Relaxation rate of a birth–death process with cooperatively repressed production

A count n = 0, 1, 2, … rises by one at rate b(n) = 2n(n − 1) + 50/(n² + 4) (pairwise autocatalysis + cooperatively repressed production) and falls by one at rate d(n) = 0.2n(n − 1)(n − 2) + 0.5n(n + 5) (three-body loss + recombination with an excess partner). Bound the generator's gap Δ, with no cut-off on n.

Bounds are rounded outwards (lower ones down, upper ones up), and the constant B in Hardy's inequality is rounded up. Percentages come from the printed bounds.

For any observable f, the differences f(n+1) − f(n) decay under a tridiagonal matrix whose row n is −d(n), a(n) = b(n) + d(n+1), −b(n+1). Constants drop out, so its lowest level is Δ. A positive trial vector with successive ratios v(n) gives Chen's Barta-type bound Δ ≥ inf κ(n), κ = a(n) − d(n)/v(n−1) − b(n+1)v(n).
With v = 1, κ = (3n⁶ − 12n⁵ + 6n⁴ − 108n³ + 51n² + 260n + 550)/[5(n² + 2n + 5)(n² + 4)], and runs 5.5, 3.75, 0.604, −1.05, −1.02, 55/116, …. Its least value is at n = 3, and gives no bound.

From π(n+1)/π(n) = b(n)/d(n+1), the equilibrium π runs 0.038, 0.156, 0.224, 0.174, 0.121, 0.086, 0.063, 0.046, 0.033, 0.023, 0.015, 0.0094, 0.0057, 0.0033, …, with median 3. Hardy's inequality gives Δ ≥ 1/(4B), where B is the largest product of a tail's probability and the resistance Σ1/(πb) between it and the median. From the unrounded π, the largest on each side are 0.1940 × 1.075 for n ≤ 1 and 0.2882 × 0.6763 for n ≥ 5. So Δ ≥ 1/(4 × 0.209) ≥ 1.19.

To force κ ≥ x, take p(n) = b(n+1)v(n) from the pivots p(n) = a(n) − x − b(n)d(n)/p(n−1). Long values of b, d and a are shown to five digits, but used unrounded:
n | b | d | a | p at x = 3.5, rounded down | at 3.51, up
0 | 12.5 | 0 | 15.5 | 12 | 11.99
1 | 10 | 3 | 17 | 11 | 10.988
2 | 10.25 | 7 | 23.45 | 13.427 | 13.411
3 | 206/13 | 13.2 | 2512/65 | 19.567 | 19.54
4 | 26.5 | 22.8 | 63.5 | 29.121 | 29.069
5 | 1210/29 | 37 | 2863/29 | 42.211 | 42.107
6 | 61.25 | 57 | 145.25 | 59.04 | 58.827
7 | 4502/53 | 84 | 204.14 | 79.788 | 79.342
8 | 3833/34 | 119.2 | 276.54 | 104.61 | 103.66
9 | 2458/17 | 163.8 | 6181/17 | 133.68 | 131.61
10 | 9385/52 | 219 | 24257/52 | 167.3 | 162.65
11 | 220.4 | 286 | 586.4 | 206.12 | 195.35
12 | 19561/74 | 366 | 724.54 | 251.66 | 225.78
13 | 312.29 | 460.2 | 882.09 | 307.51 | 242.06
14 | 364.25 | 569.8 | 1060.25 | 381.81 | 199.31
15 | 420.22 | 696 | 1260.2 | 490.7 | −210.71
16 | 12485/26 | 840 | 38563/26 | – | –
As p(15) ≥ b(16), continue with v = 1. Then κ(16 + j) − 3.5 ≥ (6j⁶ + 552j⁵ + 21097j⁴ + 428322j³ + 4865931j² + 29281360j + 72768400)/[10(j² + 32j + 260)(j² + 34j + 293)] ≥ 0, so Δ ≥ 3.5. The pivot −210.71 shows that a finite block has a level at or below 3.51, so Δ ≤ 3.51.

The same two tests, with x optimized:
pivots kept | tail v | Δ ≥ | Δ ≤ | width over the best upper bound | seconds
3 | 1 | none | 8.20 | – | 0.2
6 | 1 | 0.0827 | 4.92 | 138% | 0.2
9 | 1 | 2.57 | 3.89 | 38% | 0.2
13 | 1 | 3.466 | 3.544 | 2.2% | 0.2
16 | 1 | 3.5008 | 3.5084 | 0.22% | 0.2
19 | 1 | 3.50334 | 3.50389 | 0.016% | 0.2
22 | 1 | 3.50348 | 3.50352 | 0.0011% | 0.2

So 3.50348 ≤ Δ ≤ 3.50352, a width of 0.0011% of the upper bound. Hardy reaches 34% of that bound. The test function n has ⟨b⟩/Var n ≈ 37.4/6.85, about 1.56 times that bound (uncertified).